A lower bound worked in full for H₃NPH⁺ with N–H3 at 2.1 Å, (3e, 3o)

The model geometry is Cs, with these bond lengths in Å: P–N 1.90; N–H1, N–H2 1.03; N–H3 1.03; P–H4 1.42. Angles: H3–N–P 110°, H1–N–P 112°, H4–P–N 90°. Dihedrals: H1–N–P–H4 61°, H3–N–P–H4 180°. From there N–H3 is set to 2.1 Å, the pieces moving rigidly. H is the Coulomb Hamiltonian of 3 electrons in the 3 natural orbitals of a ²A″ CASSCF/cc-pVDZ solution, with 11 inner orbitals (9 a′, 2 a″) kept full.

Orbitals (Cs labels; main atomic weights):
1 (a′): σ(N–H3); N 2p 55%, H3 1s 39%
2 (a″): P 3p
3 (a′): σ*(N–H3); H3 1s 59%, N 2p 35%

With E_pq = Σ_σ a†_pσ a_qσ, and leaving out the constant energy of the nuclei and inner orbitals, H = Σ h_pq E_pq + ½ Σ (pq|rs)(E_pq E_rs − δ_qr E_ps). The integrals below, rounded to whole millihartrees (mEh), define this finite model, whose lower bounds say nothing about the continuum. Those not related to them by permutation symmetry are zero.
h₁₁ = −1360, h₂₂ = −1008, h₃₃ = −1166, h₁₃ = −133
(11|11) = 477, (22|22) = 431, (33|33) = 512, (11|22) = 211, (11|33) = 478, (22|33) = 195
(12|12) = 1, (13|13) = 199
(11|13) = 51, (12|23) = 1, (13|22) = 44, (13|33) = −2

Enclose its lowest doublet energy E by a trial state and a certificate short enough to check.

Energy bounds are rounded outwards (lower ones down, upper ones up), and floors on eigenvalues and the certificate's constant are rounded down. Gaps come from the printed energies.

The determinant Φ with occupations |210⟩ has E₀ = 2h₁₁ + h₂₂ + (11|11) + 2(11|22) − (12|12) = −2830. These orthogonal functions have its spin:
E₃₁²Φ/2, with coupling to Φ (13|13) = 199, lies −2h₁₁ + 2h₃₃ − (11|11) + (33|33) − 2(11|22) + 2(22|33) + (12|12) = 392 above it
On Φ and these, H − E₀ has the lower triangle [0; 199, 392]. The coefficients 1, −0.42 give E ≤ −2830 − 98.0112/1.1764 ≤ −2913.31. Full CI, which is numerically exact, gives E ≤ −2913.354, so the correlation energy E₀ − E is 83.354 mEh.

On 3 electrons, H is a sum over pairs of K = (h + h′)/2 + v, where h and h′ act on the pair's two electrons and v is their repulsion. A doublet has on average 1.5 singlet and 1.5 triplet pairs. Each costs at least K's lowest eigenvalue for its spin (the D condition). The normalized pair 11 has 2×(−1360)/2 + 477 = −883.0, and 12 has (−1360 − 1008)/2 + 211 ± 1. Here are K's blocks, as rounded lower triangles, each with a floor on its eigenvalues that was proved by exact elimination.
Singlet 11, 13, 22, 33: [−883.0; −21.9, −586.0; 1.0, 1.4, −577.0; 199.0, −96.9, 0, −654.0] ≥ −1000.4
Singlet 12, 23: [−972.0; −21.5, −892.0] ≥ −977.5
Triplet 12, 23: [−974.0; 23.5, −892.0] ≥ −980.3
Triplet 13: −984.0
So E ≥ −1.5×1000.4 − 1.5×984.0 = −2976.6, a gap of 76% of the correlation energy.

Holes give the Q condition. The full shell has the Fock elements F₁₁ = −1360 + 477 + 2×211 − 1 + 2×478 − 199 = 295, F₂₂ = −1008 + 431 + 2×211 − 1 + 2×195 = 234, F₃₃ = −1166 + 512 + 2×478 − 199 + 2×195 = 493 and F₁₃ = 3, and the energy tr(h + F) = −2512. Its 3 holes have −F for h and the same repulsion, and form 1.5 singlet and 1.5 triplet pairs.
Singlet 11, 13, 22, 33: [182.0; 70.0, 283.0; 1.0, 1.4, 197.0; 199.0, −4.9, 0, 19.0] ≥ −119.3
Singlet 12, 23: [−52.5; 43.5, −168.5] ≥ −183.0
Triplet 12, 23: [−54.5; −41.5, −168.5] ≥ −182.1
Triplet 13: −115.0
So E ≥ −2512 − 1.5×183.0 − 1.5×182.1 ≥ −3059.7, a gap of 176%.

Subtracting squares first does better. Let γ_pq = ⟨E_pq⟩ and Γ_pq,rs = Σ_στ ⟨a†_pσ a†_qτ a_sτ a_rσ⟩ = Γ_qp,sr = Γ_rs,pq in a real state, so that ⟨H⟩ = Σ h_pq γ_pq + ½ Σ (pr|qs) Γ_pq,rs. ‖B‖² is ⟨B†B⟩ summed over any spin components, and P†_pq = a†_p↑a†_q↓ + a†_q↑a†_p↓ (one term if p = q).
s₁ = ‖P†₁₁ + 0.42P†₃₃ + 0.3P†₁₃‖² = 1.3564 − 1.09γ₁₁ − 0.2664γ₃₃ − 0.852γ₁₃ + 0.5Γ₁₁,₁₁ + 0.09Γ₁₃,₁₃ + 0.09Γ₁₃,₃₁ + 0.0882Γ₃₃,₃₃ + 0.6Γ₁₁,₁₃ + 0.42Γ₁₁,₃₃ + 0.252Γ₁₃,₃₃
s₂ = ‖P†₁₃ − 0.26P†₁₁ − 0.11P†₃₃‖² = 2.0797 − 1.0676γ₁₁ − 1.0121γ₃₃ + 0.74γ₁₃ + 0.0338Γ₁₁,₁₁ + Γ₁₃,₁₃ + Γ₁₃,₃₁ + 0.00605Γ₃₃,₃₃ − 0.52Γ₁₁,₁₃ + 0.0286Γ₁₁,₃₃ − 0.22Γ₁₃,₃₃

In ⟨H⟩ − 191.3s₁ − 94s₂, these coefficients change:
constant: −1.3564×191.3 − 2.0797×94 ≥ −454.98
γ₁₁: −1360 + 1.09×191.3 + 1.0676×94 ≈ −1051.13
γ₃₃: −1166 + 0.2664×191.3 + 1.0121×94 ≈ −1019.9
γ₁₃: −266 + 0.852×191.3 − 0.74×94 ≈ −172.57
Γ₁₁,₁₁: 238.5 − 0.5×191.3 − 0.0338×94 ≈ 139.67
Γ₁₃,₁₃: 478 − 0.09×191.3 − 94 ≈ 366.78
Γ₁₃,₃₁: 199 − 0.09×191.3 − 94 ≈ 87.78
Γ₃₃,₃₃: 256 − 0.0882×191.3 − 0.00605×94 ≈ 238.56
Γ₁₁,₁₃: 102 − 0.6×191.3 + 0.52×94 = 36.1
Γ₁₁,₃₃: 199 − 0.42×191.3 − 0.0286×94 ≈ 115.97
Γ₁₃,₃₃: −4 − 0.252×191.3 + 0.22×94 ≈ −31.53
Sharing each, unrounded, among its equal moments gives new integrals, and a new K.
Singlet 11, 13, 22, 33: [−771.78; −35.49, −580.95; 1.00, 1.41, −577.00; 115.97, −83.31, 0, −542.78] ≥ −820.26
Singlet 12, 23: [−817.56; 1.86, −818.95] ≥ −820.25
Triplet 12, 23: [−819.56; 0.14, −818.95] ≥ −819.60
Triplet 13: at least −756.52
So E ≥ −454.98 − 1.5×820.26 − 1.5×819.60 = −2914.77, a gap of 1.7%, and with the short trial state −2914.77 ≤ E ≤ −2913.31.

What each square buys, with the weights optimized afresh each time:
square | E ≥ with those up to it | E ≥ with all but it
s₁ | −2943.6 | −2969.4
s₂ | −2914.8 | −2943.6

A semidefinite program over all squares of aa, a†a† and a†a (DQG) certifies −2913.399 (a gap of 0.054%, in 0.01 s). Adding T1 and T2′, the sums of two squares of cubic operators whose three-electron terms cancel, gives −2913.355 (exact but for rounding).